Boundary terms in a cluster bound for the extended Hubbard model on the honeycomb lattice at n = 3/4

Spin-½ electrons move on an infinite two-dimensional lattice with sites A and B in each cell. Each cell's bonds, with the far end's cell offset in brackets, are A–B, B–A(1,0), B–A(0,1). Each site has three bonds.

  H = Σ_bonds [−t T_ij + V n_i n_j] + Σ_sites U d_i,

with T_ij = Σ_σ (c†_iσ c_jσ + h.c.), n_i = n_i↑ + n_i↓ and d_i = n_i↑ n_i↓. Here t = 1, V = 3 and U = 4. There are n = 3/4 electrons per site, or 3/2 per cell, and e is the ground-state energy per site.

Take the cluster A01 B01 A02 B10 A11 B11, with sites numbered 1 to 6 in that order. Sites are named by position, so B10 is site B of cell (1,0). Which equalities between the means of equivalent operators raise its lower bound on e most, starting from equal weights?

Bounds are rounded outwards (lower ones down, upper ones up). Gaps and percentages come from the printed numbers.

Averaging a ground state over the lattice's symmetries keeps its energy and gives equivalent terms equal means. All sites are equivalent. So if a cluster operator h has the same total coefficient, for each type of term, as one cell of H − μ Σ n_i, then 2e − 1.5μ = ⟨h⟩, which is at least the lowest level λ of h over all sectors of particle number and Sᶻ. Each bound has its own best μ, and a cluster's means refer to a mixture of the lowest states of h with the right density. The cluster has the bonds 12 23 25 45 56. Equal weights give
  h = −0.6(T_12 + T_23 + T_25 + T_45 + T_56) + (4/3)(d_1 + d_2 + d_3 + d_4 + d_5 + d_6) + 1.8(n_1 n_2 + n_2 n_3 + n_2 n_5 + n_4 n_5 + n_5 n_6) − μ[(1/3)(n_1 + n_2 + n_3 + n_4 + n_5 + n_6)],
and e ≥ −0.1965 at μ ≈ 3.98. The largest sector has 400 states. Some of the means that should agree are (uncertified)
  d_1 0.125, d_2 0.053;
  T_12 0.851, T_25 0.158;
  n_1 n_2 0.121, n_2 n_5 0.036;
  n_1 0.973, n_2 0.304.

Upper bounds come from trial states. Uncorrelated sites, filled at random so as to minimize just the on-site terms, have energy 2.53125. A Hartree–Fock state (local spins up to 0.25, a net spin of 0.12 per site, densities that differ by up to 1.33 on equivalent sites) gives e ≤ 0.6599. Separate strips holding 11/12 of the bonds, in matrix-product states of bond dimension 20, give e ≤ 0.7095. A gap is the distance from a lower bound to 0.6599, relative to the energy 2.53125 − 0.6599 ≈ 1.8714 gained over the uncorrelated sites.

If operators F and G are equivalent in the lattice, a multiple of F − G may be added to h, and the best one forces ⟨F⟩ = ⟨G⟩. Below, operators are averaged over the permutations generated by (4 6), (1 3) and (1 4)(2 5)(3 6). We write S_i for the spin at i, X_ij = Σ_σ (c†_iσ c_jσ + h.c.) n_i,−σ, Y_ij = Σ_σ (c†_iσ c_jσ + h.c.)(n_i,−σ − n_j,−σ)² and S_ij = ½ c†_i σ c_j + h.c. (σ being the Pauli matrices). For the five types of operator whose means disagree most, among simple ones on up to three orbitals, imposing just the most violated relation gives
  T_13 − T_15, with mean 0.766: e ≥ −0.1292;
  T_12 − T_25, with mean 0.693: e ≥ 0.0633;
  n_1 − n_2, with mean 0.669: e ≥ 0.0517;
  n_1 n_3 − n_1 n_5, with mean 0.628: e ≥ −0.0374;
  n_1 T_23 − n_1 T_25, with mean 0.477: e ≥ −0.0368.
Each step below makes such trials and keeps the best, reoptimizing all coefficients. An arrow is a translation, and ~ another symmetry.
step | F | G | their sites | ⟨F⟩, ⟨G⟩ before | both after | lower bound | its rise as a share of the starting gap
1 | T_12 | T_25 | A01 B01 ~ B01 A11 | 0.851, 0.158 | 0.677 | 0.0633 | 30%
2 | n_1 | n_2 | A01 ~ B01 | 0.881, 0.489 | 0.750 | 0.1540 | 11%
3 | X_21 | X_12 | B01 A01 ~ A01 B01 | 0.382, 0.106 | 0.260 | 0.2559 | 12%
4 | X_13 | X_24 | A01 A02 ~ B01 B10 | 0.302, 0.060 | 0.124 | 0.2811 | 2.9%
5 | n_1 d_5 | n_2 d_4 | A01 A11 ~ B01 B10 | 0.265, 0.066 | 0.274 | 0.4092 | 15%
6 | n_1 n_3 | n_1 n_5 | A01 A02 ~ A01 A11 | 0.993, 0.896 | 0.877 | 0.4183 | 1.1%
7 | n_1 T_25 | n_1 T_23 | A01 B01 A11 ~ A01 B01 A02 | 0.495, 0.402 | 0.438 | 0.4293 | 1.3%
8 | d_1 T_35 | d_2 T_46 | A01 A02 A11 ~ B01 B10 B11 | 0.086, −0.0001 | 0.036 | 0.4365 | 0.8%
9 | Y_25 | Y_12 | B01 A11 ~ A01 B01 | 0.569, 0.520 | 0.530 | 0.4410 | 0.5%
10 | n_2 d_4 | n_1 d_3 | B01 B10 ~ A01 A02 | 0.264, 0.223 | 0.277 | 0.4510 | 1.2%
11 | n_2 T_13 | n_2 T_15 | B01 A01 A02 ~ B01 A01 A11 | 0.085, 0.031 | 0.041 | 0.4540 | 0.4%
12 | n_1 T_25 | n_2 T_45 | A01 B01 A11 ~ B01 B10 A11 | 0.439, 0.412 | 0.436 | 0.4599 | 0.7%
13 | S_1·S_25 | S_2·S_45 | A01 B01 A11 ~ B01 B10 A11 | −0.040, −0.066 | −0.054 | 0.4686 | 1.0%
14 | S_2·S_46 | S_1·S_35 | B01 B10 B11 ~ A01 A02 A11 | −0.024, −0.047 | −0.034 | 0.4703 | 0.2%
15 | Y_13 | Y_15 | A01 A02 ~ A01 A11 | 0.134, 0.064 | 0.073 | 0.4722 | 0.2%

At step 5 the largest mismatch, 0.380 between n_1 S_3·S_5 and n_2 S_4·S_6, would have gained 0.0081, against 0.1281 for the one kept. Steps 3, 4, 5, 6, 7, 8, 9, 10, 11, 12, 13, 14 and 15 bring in operators that h did not contain. Rounded to three decimals, the final certificate, at μ = 4.629, adds to h
  1.895(T_12 − T_25) − 0.756(n_1 − n_2) + 0.573(X_21 − X_12) − 0.043(X_13 − X_24) + 2.567(n_1 d_5 − n_2 d_4) + 2.219(n_1 n_3 − n_1 n_5) + 0.526(n_1 T_25 − n_1 T_23) + 0.04(d_1 T_35 − d_2 T_46) + 0.018(Y_25 − Y_12) + 1.749(n_2 d_4 − n_1 d_3) + 0.167(n_2 T_13 − n_2 T_15) + 1.132(n_1 T_25 − n_2 T_45) + 1.336(S_1·S_25 − S_2·S_45) + 0.357(S_2·S_46 − S_1·S_35) + 0.115(Y_13 − Y_15).
With 0, 1, 2, … electrons the lowest levels are about 0.00, −3.68, −5.79, −5.994, −5.999, −5.999, −5.999, −5.36, −4.62, −1.32, 3.92, 13.51, 25.48. The proved minimum gives e ≥ [−5.9995 + 4.629 × 1.5]/2 = 0.4720. A separate certificate, not shown, has less rounded coefficients, and its own minimum over all particle numbers gives 0.4722.

Optimizing the weights of H's terms imposes 4 relations and gives 0.3126. Whole families, with P_ij = c†_i↑ c†_i↓ c_j↓ c_j↑ + h.c. and R_kij = c†_k↑ c†_k↓ (c_i↓ c_j↑ + c_j↓ c_i↑) + h.c., add to that:
family | more relations | lower bound | share of that gap closed
+ X_ij | 4 | 0.4155 | 30%
+ n_k T_ij | 4 | 0.3987 | 25%
+ n_i d_j | 4 | 0.3637 | 15%
+ S_k·S_ij | 4 | 0.3548 | 12%
+ n_k S_i·S_j | 4 | 0.3442 | 9.1%
+ d_k T_ij | 4 | 0.3419 | 8.4%
+ d_k S_i·S_j | 4 | 0.3387 | 7.5%
+ S_i·S_j | 2 | 0.3369 | 7.0%
+ R_kij | 4 | 0.3345 | 6.3%
+ n_i n_j | 1 | 0.3338 | 6.1%
+ d_i d_j | 2 | 0.3281 | 4.5%
+ Y_ij | 2 | 0.3267 | 4.1%
+ T_ij | 1 | 0.3257 | 3.8%
+ P_ij | 2 | 0.3217 | 2.6%
+ n_k n_i n_j | 1 | 0.3209 | 2.4%
+ the families on up to two orbitals together | 18 | 0.4528 | 40%
+ the families on up to three orbitals together | 43 | 0.4963 | 53%
The first eight families' largest mismatches at the optimized weights are X_21 0.392 against X_12 0.174; n_2 T_46 0.384 against n_1 T_35 0.048; n_1 d_3 0.376 against n_1 d_5 0.278; S_1·S_25 −0.041 against S_1·S_23 −0.133; n_1 S_3·S_5 −0.004 against n_2 S_4·S_6 −0.188; d_2 T_46 0.100 against d_1 T_35 −0.009; d_1 S_3·S_5 −0.002 against d_2 S_4·S_6 −0.060; S_1·S_5 −0.012 against S_1·S_3 −0.160.
The last row took 4 s from a warm start, and the 15 chosen relations reach 97% of its gain over their starting point.

The gap 0.1636 of the best bound splits among the terms of H by the difference of their uncertified means:
term | coefficient per site | mean in the bound | in the best trial state | part of the gap
d_i | 4 | 0.1884 | 0.2193 | 0.124
T_ij | −1.5 | 0.6849 | 0.4361 | 0.373
n_i n_j | 4.5 | 0.1712 | 0.0971 | −0.333

Result: 0.4963 ≤ e ≤ 0.6599, a gap of 8.7%. The lower bound comes from adding the families on up to three orbitals together, by a separate certificate that is not shown.